Temple–Kato bounds from the top down for a sextic potential on the line

A particle on the line has H = −d²/dx² + V with V = x⁶ (ħ²/2m = 1). E₀ < E₁ < … are its levels among even states. Starting from a crude lower bound on E₂, enclose E₁ and then E₀.

Bounds are rounded outwards (lower ones down, upper ones up), and energy variances are rounded up. Gaps and percentages come from the rounded numbers as printed.

By symmetry all formulas are written for x > 0.

The harmonic potential V₀ = 9x² has levels eₙ = 3(4n + 1). Since
  V − V₀ + 32/3 = x⁶ − 9x² + 32/3 = x²(x² − 2)² + 4(x² − 13/8)² + 5/48 ≥ 0
min–max gives E₂ ≥ 27 − 32/3 = 49/3.

Write η for a state's mean energy and σ² for its variance. For χ = (x² − 1/3)φ with φ = e^(−3x²/2), (H − 8)χ = (x⁸ − x⁶/3 − 9x⁴ + 10x² − 1/3)φ. Averaging over the normalized φ², ⟨xⁿ⁺²⟩/⟨xⁿ⟩ = (n + 1)/6, so ⟨x²⟩ = 1/6, ⟨x⁴⟩ = 1/12, ⟨x⁶⟩ = 5/72, ⟨x⁸⟩ = 35/432, ⟨x¹⁰⟩ = 35/288, ⟨x¹²⟩ = 385/1728, ⟨x¹⁴⟩ = 5005/10368 and ⟨x¹⁶⟩ = 25025/20736. Then
  ‖χ‖² = ⟨x⁴ − 2x²/3 + 1/9⟩ = 1/12 − 1/9 + 1/9 = 1/12
  (χ, (H − 8)χ) = ⟨x¹⁰ − 2x⁸/3 − 80x⁶/9 + 13x⁴ − 11x²/3 + 1/9⟩ = 35/288 − 35/648 − 50/81 + 13/12 − 11/18 + 1/9 = 29/864
  ‖(H − 8)χ‖² = ⟨x¹⁶ − 2x¹⁴/3 − 161x¹²/9 + 26x¹⁰ + 221x⁸/3 − 1618x⁶/9 + 106x⁴ − 20x²/3 + 1/9⟩ = 25025/20736 − 5005/15552 − 61985/15552 + 455/144 + 7735/1296 − 4045/324 + 53/6 − 10/9 + 1/9 = 28537/20736
so η₁ = 8 + (29/864)/(1/12) = 605/72 and σ₁² = (28537/20736)/(1/12) − (29/72)² < 16.4. As (H − E₁)(H − 49/3) ≥ 0, E₁ ≥ 605/72 − 16.4/(49/3 − 605/72) > 6.334.

Now E₁ ≥ 19/3 serves in Temple's inequality for the lowest level. For ψ = (1 + x²)φ with φ = e^(−3x²/2), (H − 1)ψ = (x⁸ + x⁶ − 9x⁴ + 5x²)φ. With the same moments,
  ‖ψ‖² = ⟨x⁴ + 2x² + 1⟩ = 1/12 + 1/3 + 1 = 17/12
  (ψ, (H − 1)ψ) = ⟨x¹⁰ + 2x⁸ − 8x⁶ − 4x⁴ + 5x²⟩ = 35/288 + 35/216 − 5/9 − 1/3 + 5/6 = 197/864
  ‖(H − 1)ψ‖² = ⟨x¹⁶ + 2x¹⁴ − 17x¹² − 8x¹⁰ + 91x⁸ − 90x⁶ + 25x⁴⟩ = 25025/20736 + 5005/5184 − 6545/1728 − 35/36 + 3185/432 − 25/4 + 25/12 = 475/768
so η = 1 + (197/864)/(17/12) = 1421/1224 and σ² = (475/768)/(17/12) − (197/1224)² < 0.411. Thus E₀ ≥ 1421/1224 − 0.411/(19/3 − 1421/1224) > 1.081.

Since E₀ ≤ 1421/1224, also (H − 1421/1224)(H − E₁) ≥ 0, and χ gives Kato's E₁ ≤ 605/72 + 16.4/(605/72 − 1421/1224) < 10.668.

So 1.081 ≤ E₀ ≤ 1.161, a gap of 7.0% of the zero-point energy. Numerically (uncertified) E₀ ≈ 1.1448. On the same scale the lower bound misses it by 5.6%, and the upper by 1.4%. The interval 6.334 ≤ E₁ ≤ 10.668, around the numerical 9.0731, is 55% of the numerical spacing. Note that η₁ ≈ 8.4028 lies below E₁, so it is no upper bound.